Casimir bounds for Fe₈ as a butterfly with four outer sites

All 8 sites are Fe³⁺ (s = 5/2). H = Σ J Sᵢ·Sⱼ over 13 bonds (model values, cm⁻¹):
J = 140 on 1–3, 1–4, 2–3, 2–4
J = 40 on 3–5, 3–7, 4–6, 4–8
J = 25 on 1–2
J = 20 on 1–5, 1–6, 2–7, 2–8
Bound E₀, the lowest of its 1,679,616 energies, by splitting H into solvable pieces.

Bounds are rounded outwards (lower ones down, upper ones up). Gaps, the slack and its shares come from the printed numbers.

If H is a sum of pieces, E₀ is at least the sum of their lowest eigenvalues. S(A) sums the spins on the sites A, so S(A)² = Σ s(s+1) + 2Σ Sᵢ·Sⱼ. Two such spins of sizes a and b, coupled to c (written a ⊗ b → c), have S(A)·S(B) = [c(c+1) − a(a+1) − b(b+1)]/2. Images are under the 4 symmetries generated by (3 4)(5 6)(7 8) and (1 2)(5 7)(6 8).

Minimizing each bond, E₀ ≥ −25×(5/2)×(5/2 + 1) − 4×140×(5/2)×(5/2 + 1) − 4×20×(5/2)×(5/2 + 1) − 4×40×(5/2)×(5/2 + 1) = −7218.75. That would need S₁·S(2…6) = −5×8.75 = −43.75, below its minimum −33.75.

A star is a site with some of its neighbours. A linear program shares the couplings among stars:
  12.5 S₁·S(2…6) ≥ −12.5×(5/2)×(25/2 + 1) = −421.875; likewise S₂·S(1,3,4,7,8)
  7.5 S₁·S(3,4,5,6) ≥ −7.5×(5/2)×(10 + 1) = −206.25; likewise S₂·S(3,4,7,8)
  40 S₃·S(1,2,5,7) ≥ −40×(5/2)×(10 + 1) = −1100; likewise S₄·S(1,2,6,8)
  80 S₁·S(3,4) ≥ −80×(5/2)×(5 + 1) = −1200; likewise S₂·S(3,4)
Pairs in several pieces get their full J: 2×12.5 = 25 on 1–2; 80 + 40 + 12.5 + 7.5 = 140 on 1–3; 12.5 + 7.5 = 20 on 1–5 (and pairs equivalent by symmetry). So E₀ ≥ −2×421.875 − 2×206.25 − 2×1100 − 2×1200 = −5856.25. No weights do better: ⟨Sᵢ·Sⱼ⟩ = −6.25 on 1–2, 1–5, 1–6, 2–7, 2–8, 3–5, 3–7, 4–6, 4–8; −7.5 on 1–3, 1–4, 2–3, 2–4 obeys all such inequalities at this energy. But it makes S(1,2,3)² = 26.25 + 2×(−6.25 − 2×7.5) = −16.25, below its minimum 0.75.

Adding triangles:
  20 S₃·S(1,2,5,7) ≥ −20×(5/2)×(10 + 1) = −550; likewise S₄·S(1,2,6,8)
  87.5 S₁·S(3,4) ≥ −87.5×(5/2)×(5 + 1) = −1312.5; likewise S₂·S(3,4)
  6.25 S(1,2,3)² ≥ 6.25×(1/2)×(3/2) = 4.6875; likewise S(1,2,4)²
  10 S(1,3,5)² ≥ 10×(1/2)×(3/2) = 7.5; likewise S(1,4,6)², S(2,3,7)² and S(2,4,8)²
Pairs in several pieces get their full J: 2×12.5 = 25 on 1–2; 87.5 + 2×20 + 12.5 = 140 on 1–3; 2×20 = 40 on 3–5 (and pairs equivalent by symmetry). Subtract the squares' s(s+1) terms, 157.5×8.75 = 1378.125. So E₀ ≥ −2×550 − 2×1312.5 + 2×4.6875 + 4×7.5 − 1378.125 = −5063.75. Bicliques such as S(1,2)·S(3,4) gain nothing.

S(A)², S(B)² and S(A)·S(B) commute, so mixed pieces are solvable too, bonded or not:
  40 S₃·S(1,2,5) + (20/3) S(1,2,5)² is least at 5/2 ⊗ 15/2 → 5: 40×(−85/4) + (20/3)×(255/4) = −425 [4 images]
  −(40/3) S₁·S(2,7) + (10/3) S(2,7)² is least at 5/2 ⊗ 5 → 15/2: −(40/3)×(25/2) + (10/3)×30 = −200/3 [4 images]
  60 S₃·S(1,2) + (25/4) S(1,2)² is least at 5/2 ⊗ 5 → 5/2: 60×(−15) + (25/4)×30 = −1425/2 [2 images]
Pairs in several pieces get their full J: 4×40/3 + 2×25/2 − 4×40/3 = 25 on 1–2; 60 + 2×40 = 140 on 1–3; 40/3 + 20/3 = 20 on 1–5; 40/3 − 40/3 = 0 on 1–7 (and pairs equivalent by symmetry). Subtract the squares' s(s+1) terms, (395/3)×(35/4) = 13825/12. So E₀ ≥ −4×425 − 4×200/3 − 2×1425/2 − 13825/12 = −18175/4.

Any state's mean energy bounds E₀ from above. A collinear state with 3, 4 down frustrates 1–2, 1–5, 1–6, 2–7, 2–8 and gives −4×875 − 4×250 + 4×125 + 156.25 = −3843.75. In a coupled state Sᵢ acts as gᵢS(A) (projection theorem), with g = 1 at first. Joining A to B adds the energy K times the product S(A)·S(B), where K = Σ J gᵢgⱼ over the bonds between them:
  Align S(1,2,6) to 15/2: g = 1/3, inner bonds 25×6.25 + 20×6.25 = 281.25.
  Align S(5,8) to 5: g = 1/2.
  S(1,2,6) with S₄, 15/2 ⊗ 5/2 → 5: product (30 − 63.75 − 8.75)/2 = −21.25, K = 2×140×(1/3) + 40×(1/3) = 320/3, energy −6800/3; g scales by (63.75 − 21.25)/30 = 17/12 and −5/12.
  S(1,2,4,6) with S₇, 5 ⊗ 5/2 → 15/2: product (63.75 − 30 − 8.75)/2 = 12.5, K = 20×(17/36) = 85/9, energy 2125/18; g scales by (30 + 12.5)/63.75 = 2/3 and 1/3.
  S(1,2,4,6,7) with S₃, 15/2 ⊗ 5/2 → 5: product (30 − 63.75 − 8.75)/2 = −21.25, K = 2×140×(17/54) + 40×(1/3) = 2740/27, energy −58225/27; g scales by (63.75 − 21.25)/30 = 17/12 and −5/12.
  S(1,2,3,4,6,7) with S(5,8), 5 ⊗ 5 → 10: product (110 − 30 − 30)/2 = 25, K = 2×20×(289/648)×(1/2) + 40×(−5/12)×(1/2) + 40×(−85/216)×(1/2) = −590/81, energy −14750/81.
So E₀ ≤ 281.25 − 6800/3 + 2125/18 − 58225/27 − 14750/81 < −4205.9, with S = 10.

method | certified E₀ | relative gap to −4397.7
13 bonds | ≥ −7218.8 | 64%
+ 78 stars | ≥ −5856.3 | 33%
+ 6 triangles | ≥ −5063.8 | 15%
+ 5 bicliques | ≥ −5063.8 | 15%
10 pieces as above | ≥ −4543.8 | 3.3%
SDP, ⟨O†O⟩ ≥ 0 for O linear in the spins (10 moments, <0.1 s) | ≥ −5381.3 | 22%
SDP, O quadratic (128 moments, 0.3 s) | ≥ −4405.0 | 0.17%
collinear | ≤ −3843.7 | 13%
coupled | ≤ −4205.9 | 4.4%
matrix-product state (80 multiplets kept, S = 10, 3 s) | ≤ −4397.7 | 0

Uncertified ⟨Sᵢ·Sⱼ⟩, averaged over images, in the matrix-product state (coupled state in brackets): 6.25 (6.25) on 1–2, −7.27 (−6.89) on 1–3, 5.40 (5.83) on 1–5, −5.70 (−6.07) on 3–5. The last split's slack, −4397.7 + 4543.75 = 146.05, divides among its pieces by how far their means in that state (from unrounded correlations) exceed their minima:
piece | mean | minimum | share with images
40 S₃·S(1,2,5) + (20/3) S(1,2,5)² | −407.8 | −425 | 47%
60 S₃·S(1,2) + 6.25 S(1,2)² | −685.3 | −712.5 | 37%
−(40/3) S₁·S(2,7) + (10/3) S(2,7)² | −61.0 | −200/3 | 16%